Order of two Bloch levels at L in a hexagonal lattice with space group P6̄m2

A particle in the infinite continuum has H = −∇² + V, with

V = −0.2 C₁ − 0.1 C₂ − 0.2 C₃
C₁ = cos z
C₂ = [cos x + cos y + cos(x − y)] cos z
C₃ = [sin x − sin y − sin(x − y)] cos z

The coordinates are the phases bᵢ·r of the cell's reciprocal basis, so ∇² = ∂x² + ∂x∂y + ∂y² + 0.5∂z², with energies in units of ħ²b₁²/2m. Reciprocal vectors G = (h, j, l) have integer entries, and |G|² = h² + hj + j² + 0.5l².

At Bloch vector k = (1/2, 0, 1/2), sector A is even under (x, y, z) → (x, y, −z), and odd under (x, x − y, −z). Sector B is odd under (x, y, −z) and (x, x − y, z). Bound their lowest levels, E_A and E_B, and Δ = E_B − E_A.

Bounds are rounded outwards (lower ones down, upper ones up). Percentages and bounds on Δ come from the printed numbers.

Term by term V ≥ −(0.2×1 + 0.1×3 + 0.2×3) = −1.1, and subdividing the cell proves V ≥ v = −0.57.

Sector A has symmetrized waves of kinetic energy 0.875, 1.875, 1.875, …, of which 15 are needed.

function | kinetic energy t | mean square
f₁ = sin(x/2 − y) cos(z/2) | 0.875 | 1/4
f₂ = cos(3x/2 − y) cos(z/2) − cos(x/2 + y) cos(z/2) | 1.875 | 1/2
f₃ = sin(3x/2 − y) cos(z/2) − sin(x/2 + y) cos(z/2) | 1.875 | 1/2
f₄ = sin(x/2 − y) cos(3z/2) | 1.875 | 1/4
f₅ = cos(3x/2 − y) cos(3z/2) − cos(x/2 + y) cos(3z/2) | 2.875 | 1/2
f₆ = sin(3x/2 − y) cos(3z/2) − sin(x/2 + y) cos(3z/2) | 2.875 | 1/2
f₇ = cos(3x/2 − 2y) cos(z/2) − cos(x/2 − 2y) cos(z/2) | 3.375 | 1/2
f₈ = sin(3x/2 − 2y) cos(z/2) + sin(x/2 − 2y) cos(z/2) | 3.375 | 1/2
f₉ = sin(x/2 − y) cos(5z/2) | 3.875 | 1/4
f₁₀ = cos(3x/2 − 2y) cos(3z/2) − cos(x/2 − 2y) cos(3z/2) | 4.375 | 1/2
f₁₁ = sin(3x/2 − 2y) cos(3z/2) + sin(x/2 − 2y) cos(3z/2) | 4.375 | 1/2
f₁₂ = cos(3x/2 − y) cos(5z/2) − cos(x/2 + y) cos(5z/2) | 4.875 | 1/2
f₁₃ = sin(3x/2 − y) cos(5z/2) − sin(x/2 + y) cos(5z/2) | 4.875 | 1/2
f₁₄ = cos(3x/2 − 2y) cos(5z/2) − cos(x/2 − 2y) cos(5z/2) | 6.375 | 1/2
f₁₅ = sin(3x/2 − 2y) cos(5z/2) + sin(x/2 − 2y) cos(5z/2) | 6.375 | 1/2

C₁f₁ = (1/2) f₁ + (1/2) f₄
C₂f₁ = (1/4) f₃ + (1/4) f₆ + (1/4) f₈ + (1/4) f₁₁
C₃f₁ = −(1/4) f₂ − (1/4) f₅ + (1/4) f₇ + (1/4) f₁₀
Vf₁ = −0.1 f₁ + 0.05 f₂ − 0.025 f₃ − 0.1 f₄ + 0.05 f₅ − 0.025 f₆ − 0.05 f₇ − 0.025 f₈ − 0.05 f₁₀ − 0.025 f₁₁
C₁f₄ = (1/2) f₁ + (1/2) f₉
C₂f₄ = (1/4) f₃ + (1/4) f₈ + (1/4) f₁₃ + (1/4) f₁₅
C₃f₄ = −(1/4) f₂ + (1/4) f₇ − (1/4) f₁₂ + (1/4) f₁₄
Vf₄ = −0.1 f₁ + 0.05 f₂ − 0.025 f₃ − 0.05 f₇ − 0.025 f₈ − 0.1 f₉ + 0.05 f₁₂ − 0.025 f₁₃ − 0.05 f₁₄ − 0.025 f₁₅

So f₁ has energy θ = 0.875 − 0.1 = 0.775, and squared couplings (after normalization) w₂ = 0.05²×2 = 0.005, w₃ = 0.025²×2 = 0.00125, w₄ = 0.1² = 0.01, w₅ = 0.05²×2 = 0.005, w₆ = 0.025²×2 = 0.00125, w₇ = 0.05²×2 = 0.005, w₈ = 0.025²×2 = 0.00125, w₁₀ = 0.05²×2 = 0.005 and w₁₁ = 0.025²×2 = 0.00125. Orthogonal to f₁ and f₄, H ≥ t + v ≥ 1.875 − 0.57 = 1.305. So E = 0.743 is a lower bound if the Schur complement of H − E on f₁ and f₄ is nonnegative. Each other function lowers that by at most the product of its couplings over t + v − E, which leaves 1/4 × [[a, b], [b, c]], with
a = 0.032 − 0.00625/0.562 − 0.00625/1.562 − 0.00625/2.062 − 0.00625/3.062 ≥ 0.0118
c = 1.132 − 0.00625/0.562 − 0.00625/2.062 − 0.01/2.562 − 0.00625/3.562 − 0.00625/5.062 ≥ 1.11095
|b| = |−0.1 − 0.00625/0.562 − 0.00625/2.062| ≤ 0.11416
As a > 0 and ac ≥ b², E_A ≥ 0.743. From above, f₁ + u f₄ has energy (0.775 − 0.2 u + 1.875 u²)/(1 + u²), and u = 0.09 gives E_A ≤ 0.7660.

Sector B starts at t = 0.875, 1.875, 1.875, …, of which 15 are needed.

function | t | mean square
g₁ = sin(x/2 − y) sin(z/2) | 0.875 | 1/4
g₂ = sin(3x/2 − y) sin(z/2) − sin(x/2 + y) sin(z/2) | 1.875 | 1/2
g₃ = cos(3x/2 − y) sin(z/2) − cos(x/2 + y) sin(z/2) | 1.875 | 1/2
g₄ = sin(x/2 − y) sin(3z/2) | 1.875 | 1/4
g₅ = sin(3x/2 − y) sin(3z/2) − sin(x/2 + y) sin(3z/2) | 2.875 | 1/2
g₆ = cos(3x/2 − y) sin(3z/2) − cos(x/2 + y) sin(3z/2) | 2.875 | 1/2
g₇ = sin(3x/2 − 2y) sin(z/2) + sin(x/2 − 2y) sin(z/2) | 3.375 | 1/2
g₈ = cos(3x/2 − 2y) sin(z/2) − cos(x/2 − 2y) sin(z/2) | 3.375 | 1/2
g₉ = sin(x/2 − y) sin(5z/2) | 3.875 | 1/4
g₁₀ = sin(3x/2 − 2y) sin(3z/2) + sin(x/2 − 2y) sin(3z/2) | 4.375 | 1/2
g₁₁ = cos(3x/2 − 2y) sin(3z/2) − cos(x/2 − 2y) sin(3z/2) | 4.375 | 1/2
g₁₂ = sin(3x/2 − y) sin(5z/2) − sin(x/2 + y) sin(5z/2) | 4.875 | 1/2
g₁₃ = cos(3x/2 − y) sin(5z/2) − cos(x/2 + y) sin(5z/2) | 4.875 | 1/2
g₁₄ = sin(3x/2 − 2y) sin(5z/2) + sin(x/2 − 2y) sin(5z/2) | 6.375 | 1/2
g₁₅ = cos(3x/2 − 2y) sin(5z/2) − cos(x/2 − 2y) sin(5z/2) | 6.375 | 1/2

C₁g₁ = −(1/2) g₁ + (1/2) g₄
C₂g₁ = −(1/4) g₂ + (1/4) g₅ − (1/4) g₇ + (1/4) g₁₀
C₃g₁ = (1/4) g₃ − (1/4) g₆ − (1/4) g₈ + (1/4) g₁₁
Vg₁ = 0.1 g₁ + 0.025 g₂ − 0.05 g₃ − 0.1 g₄ − 0.025 g₅ + 0.05 g₆ + 0.025 g₇ + 0.05 g₈ − 0.025 g₁₀ − 0.05 g₁₁
C₁g₄ = (1/2) g₁ + (1/2) g₉
C₂g₄ = (1/4) g₂ + (1/4) g₇ + (1/4) g₁₂ + (1/4) g₁₄
C₃g₄ = −(1/4) g₃ + (1/4) g₈ − (1/4) g₁₃ + (1/4) g₁₅
Vg₄ = −0.1 g₁ − 0.025 g₂ + 0.05 g₃ − 0.025 g₇ − 0.05 g₈ − 0.1 g₉ − 0.025 g₁₂ + 0.05 g₁₃ − 0.025 g₁₄ − 0.05 g₁₅

Here θ = 0.875 + 0.1 = 0.975, and w₂ = 0.025²×2 = 0.00125, w₃ = 0.05²×2 = 0.005, w₄ = 0.1² = 0.01, w₅ = 0.025²×2 = 0.00125, w₆ = 0.05²×2 = 0.005, w₇ = 0.025²×2 = 0.00125, w₈ = 0.05²×2 = 0.005, w₁₀ = 0.025²×2 = 0.00125 and w₁₁ = 0.05²×2 = 0.005. Keeping g₁ and g₄, with E = 0.9407 below 1.875 − 0.57:
a = 0.0343 − 0.00625/0.3643 − 0.00625/1.3643 − 0.00625/1.8643 − 0.00625/2.8643 ≥ 0.00702
c = 0.9343 − 0.00625/0.3643 − 0.00625/1.8643 − 0.01/2.3643 − 0.00625/3.3643 − 0.00625/4.8643 ≥ 0.90641
|b| = |−0.1 + 0.00625/0.3643 + 0.00625/1.8643| ≤ 0.0795
As a > 0 and ac ≥ b², E_B ≥ 0.9407. From above, g₁ + u g₄ has energy (0.975 − 0.2 u + 1.875 u²)/(1 + u²), and u = 0.11 gives E_B ≤ 0.9641.

So far 0.1747 ≤ Δ ≤ 0.2211, which already puts A lower. Now let P project on a sector's n functions of least kinetic energy, listed above or not. Ritz's upper bound ignores the rest. Schur's lower bound keeps the couplings to them, but lowers V to −0.57 among them. Aronszajn's lowers W = V + 0.57 ≥ 0 to WP(PWP)⁻¹PW, and also bounds the second level, which Temple's inequality needs.

sector | n | Ritz (upper) | Schur | Aronszajn | Temple | (upper − best lower)/splitting | time
A | 1 | 0.775 | 0.737 | 0.739 | 0.708 | 18% | 4 ms
A | 4 | 0.7588 | 0.7487 | 0.7490 | 0.7381 | 4.9% | 4 ms
A | 9 | 0.7527 | 0.7507 | 0.7507 | 0.7464 | 0.99% | 4 ms
A | 23 | 0.7510132 | 0.7510044 | 0.7510045 | 0.7509559 | 0.0043% | 5 ms
A | 54 | 0.75100511 | 0.75100509 | 0.75100509 | 0.75100495 | 9.9×10⁻⁶% | 9 ms
B | 1 | 0.975 | 0.922 | 0.925 | 0.868 | 25% | 4 ms
B | 4 | 0.9592 | 0.9499 | 0.9500 | 0.9384 | 4.6% | 4 ms
B | 9 | 0.9541 | 0.9516 | 0.9517 | 0.9460 | 1.2% | 4 ms
B | 23 | 0.9520795 | 0.9520698 | 0.9520699 | 0.9520100 | 0.0048% | 5 ms
B | 54 | 0.95207074 | 0.95207072 | 0.95207072 | 0.95207056 | 9.9×10⁻⁶% | 9 ms

Hence 0.20106561 ≤ Δ ≤ 0.20106565, and A is lower. Among all the levels at this k (uncertified), E_A is band 5 and E_B is band 8.

First-order perturbation theory gives Δ = 0.2. Second order gives 0.775 − 0.01625/1 − 0.00625/2 − 0.00625/2.5 − 0.00625/3.5 ≈ 0.75134 for A, which is provably too high, by about 0.17% of |Δ|. For B it gives 0.975 − 0.01625/1 − 0.00625/2 − 0.00625/2.5 − 0.00625/3.5 ≈ 0.95134, which is provably too low, by about 0.36% of |Δ|.

Against E_A ≈ 0.751005, at n = 9 the Ritz value, 0.752661, is 0.001656 too high and the Schur bound, 0.750706, is 0.000299 too low. The omitted part of the state has mean kinetic energy 4.4 and mean potential −0.02 (uncertified), where the bound assumes −0.57. Giving every omitted function the least of their kinetic energies, 4.375, makes the Schur bound 0.750674, which multiplies its error by 1.1. Using the floor −1.1 instead makes the Schur bound 0.750301, which multiplies its error by 2.4.